Temple and Schur bounds for Fe₃ as a sulfide-bridged triangle

All 3 sites are Fe³⁺ (s = 5/2). H = Σ J Sᵢ·Sⱼ over 3 bonds (model values, cm⁻¹):
J = 450 on 2–3
J = 400 on 1–3
J = 350 on 1–2
Bound E(S), the lowest energy of total spin S, and find the ground state's spin.

Bounds are rounded outwards (lower ones down, upper ones up), and the squared elements w and the terms of Schur's sum are rounded up. Errors and differences come from the printed numbers.

With S(…) summing spins, H is H₀ = 350 S₁·S₂ + 400 S(1,2)·S₃ plus V = 50 S₂·S₃. If S(1,2) has spin a, H₀ has Kambe's levels ε = −25 a(a+1) + 200 S(S+1) − 4812.5. Also 50 S₂·S₃ ≥ −50×(5/2)×(5/2 + 1) = −437.5.

By Weyl, a sector's nth level is at least its nth ε − 437.5; ρ is this bound for n = 2. Its first Kambe state has ⟨H⟩ = η ≥ E, where each bond of V adds J × projection factors × the dot product of the groups it joins. V's squared elements w to other states follow from 6j symbols, and only nonzero ones are listed. Temple gives E ≥ η − Σw/(ρ − η) if η < ρ. The Schur complement gives E ≥ L if L < ρ and Σ w/(ε − 437.5 − L) ≤ η − L.

S = 3/2, 4 multiplets: a = 4 at ε = −4562.5, 3 at −4362.5, 2 at −4212.5, 1 at −4112.5.
  η = −4562.5 + 50×(1/2)×(−25/2) = −4875, and ρ = −4800.
  To a = 3 at −4362.5: w = 50²×75/28 < 6697
  Temple: E ≥ −4875 − 6697/75 ≥ −4964.3.
  Schur: L = −4927.6 works, as 6697/127.6 ≤ 52.49 ≤ 52.6.

S = 1/2, 2 multiplets: a = 3 at ε = −4962.5, 2 at −4812.5.
  η = −4962.5 + 50×(1/2)×(−10) = −5212.5, and ρ = −5250.
  To a = 2 at −4812.5: w = 50²×27/16 < 4219
  Temple fails, as η ≥ ρ.
  Schur: L = −5298.9 works, as 4219/48.9 ≤ 86.28 ≤ 86.4.

Diagonalization certifies −4897.86 ≤ E(3/2) ≤ −4897.85. Errors from that upper end, relative to η − E ≈ −4875 + 4897.85 = 22.85, with Schur and Ritz keeping the lowest Kambe states exactly:
  Weyl: ≥ −5000 (447%)
  Temple: ≥ −4964.3 (291%)
  1 state: ≥ −4927.6 (130%), ≤ −4875 (100%)
  2 states: ≥ −4900.4 (11%), ≤ −4895.8 (9.0%)
  3 states: ≥ −4897.99 (0.61%), ≤ −4897.73 (0.53%)
Second-order perturbation theory, −4875 − 6697/200 ≈ −4908.5, is too low by 47% of η − E.

For other spins Weyl gives E(5/2) ≥ −4250 from a = 5, E(7/2) ≥ −2850 from a = 5, E(9/2) ≥ −1050 from a = 5, and no less for the rest. So S = 1/2 is lowest, by between −4897.86 + 5212.5 = 314.64 and −4897.85 + 5298.9 = 401.05 cm⁻¹.